Keeping one direction of a positive remainder for a quadratic-plus-quartic potential on the line

(a) A particle on the line has H = −d²/dx² + V with V = x⁴ + x² (ħ²/2m = 1). E₀ is its lowest energy. Compare V with a solvable potential, then improve that bound by the Cauchy–Schwarz inequality.
(b) As in (a), with V = 2x⁴ + x².

Bounds are rounded outwards (lower ones down, upper ones up). Percentages come from the rounded numbers as printed.

(a) The ground state has no node, so work among even states. By symmetry all formulas are written for x > 0.

With the harmonic potential V₀ = 4x², H₀ has levels eₙ = 2(4n + 1). It has φ = e^(−x²) at energy e₀ = 2 and a gap Δ = 8 above it. The remainder P = V − V₀ + 9/4 is nonnegative,
  V − V₀ + 9/4 = x⁴ − 3x² + 9/4 = (x² − 3/2)² ≥ 0
and dropping it gives E₀ ≥ 2 − 9/4 = −1/4.

Keep instead P ≥ |Pφ⟩⟨Pφ|/⟨P⟩ and H₀ ≥ e₀ + Δ(1 − |φ⟩⟨φ|). Their sum exceeds e₀ by at least the lower eigenvalue δ of a 2 × 2 matrix on the span of φ and Pφ, with trace Δ + ⟨P²⟩/⟨P⟩ and determinant Δ⟨P⟩. Averaging over the normalized φ², ⟨xⁿ⁺²⟩/⟨xⁿ⟩ = (n + 1)/4, so ⟨x²⟩ = 1/4, ⟨x⁴⟩ = 3/16, ⟨x⁶⟩ = 15/64 and ⟨x⁸⟩ = 105/256. Then
  ⟨P⟩ = ⟨x⁴ − 3x² + 9/4⟩ = 3/16 − 3/4 + 9/4 = 27/16
  ⟨P²⟩ = ⟨x⁸ − 6x⁶ + 27x⁴/2 − 27x²/2 + 81/16⟩ = 105/256 − 45/32 + 81/32 − 27/8 + 81/16 = 825/256
  trace = 8 + (825/256)/(27/16) = 1427/144 and determinant = 27/2
so E₀ ≥ −1/4 + δ = −1/4 + 1427/288 − √((1427/288)² − 27/2) > 1.3806. From above, φ itself gives E₀ ≤ −1/4 + 27/16 = 23/16 = 1.4375.

Take ψ = (1 + x²/2)φ with φ = e^(−5x²/4), so that ψ′/φ = −5x³/4 − 3x/2. Averaging over the normalized φ², ⟨xⁿ⁺²⟩/⟨xⁿ⟩ = (n + 1)/5, so ⟨x²⟩ = 1/5, ⟨x⁴⟩ = 3/25, ⟨x⁶⟩ = 3/25 and ⟨x⁸⟩ = 21/125. Then
  norm = ⟨x⁴/4 + x² + 1⟩ = 3/100 + 1/5 + 1 = 123/100
  kinetic = ⟨25x⁶/16 + 15x⁴/4 + 9x²/4⟩ = 3/16 + 9/20 + 9/20 = 87/80
  potential = ⟨x⁸/4 + 5x⁶/4 + 2x⁴ + x²⟩ = 21/500 + 3/20 + 6/25 + 1/5 = 79/125
and E₀ ≤ (87/80 + 79/125)/(123/100) = 3439/2460 < 1.3980.

So 1.3806 ≤ E₀ ≤ 1.3980, a gap of 1.2% of the zero-point energy. Numerically (uncertified) E₀ ≈ 1.39235. On the same scale the lower bounds −0.2500 and 1.3806 miss it by 118% and 0.84%, and the upper bounds 1.4375 and 1.3980 by 3.2% and 0.41%. The projection recovers 99.3% of what dropping P lost.

(b) With the harmonic potential V₀ = 25x²/4, H₀ has levels eₙ = (5/2)(4n + 1). It has φ = e^(−5x²/4) at energy e₀ = 5/2 and a gap Δ = 10 above it. The remainder P = V − V₀ + 69/20 is nonnegative,
  V − V₀ + 69/20 = 2x⁴ − 21x²/4 + 69/20 = 2(x² − 21/16)² + 3/640 ≥ 0
and dropping it gives E₀ ≥ 5/2 − 69/20 = −19/20.

Averaging over the normalized φ², ⟨xⁿ⁺²⟩/⟨xⁿ⟩ = (n + 1)/5, so ⟨x²⟩ = 1/5, ⟨x⁴⟩ = 3/25, ⟨x⁶⟩ = 3/25 and ⟨x⁸⟩ = 21/125. Then
  ⟨P⟩ = ⟨2x⁴ − 21x²/4 + 69/20⟩ = 6/25 − 21/20 + 69/20 = 66/25
  ⟨P²⟩ = ⟨4x⁸ − 21x⁶ + 3309x⁴/80 − 1449x²/40 + 4761/400⟩ = 84/125 − 63/25 + 9927/2000 − 1449/200 + 4761/400 = 7773/1000
  trace = 10 + (7773/1000)/(66/25) = 11391/880 and determinant = 132/5
so E₀ ≥ −19/20 + δ = −19/20 + 11391/1760 − √((11391/1760)² − 132/5) > 1.586. From above, φ itself gives E₀ ≤ −19/20 + 66/25 = 169/100 = 1.69.

Take ψ = (1 + x²)φ with φ = e^(−3x²/2), so that ψ′/φ = −3x³ − x. Averaging over the normalized φ², ⟨xⁿ⁺²⟩/⟨xⁿ⟩ = (n + 1)/6, so ⟨x²⟩ = 1/6, ⟨x⁴⟩ = 1/12, ⟨x⁶⟩ = 5/72 and ⟨x⁸⟩ = 35/432. Then
  norm = ⟨x⁴ + 2x² + 1⟩ = 1/12 + 1/3 + 1 = 17/12
  kinetic = ⟨9x⁶ + 6x⁴ + x²⟩ = 5/8 + 1/2 + 1/6 = 31/24
  potential = ⟨2x⁸ + 5x⁶ + 4x⁴ + x²⟩ = 35/216 + 25/72 + 1/3 + 1/6 = 109/108
and E₀ ≤ (31/24 + 109/108)/(17/12) = 497/306 < 1.625.

So 1.586 ≤ E₀ ≤ 1.625, a gap of 2.4% of the zero-point energy. Numerically (uncertified) E₀ ≈ 1.6075. On the same scale the lower bounds −0.950 and 1.586 miss it by 159% and 1.3%, and the upper bounds 1.690 and 1.625 by 5.1% and 1.1%. The projection recovers 99.2% of what dropping P lost.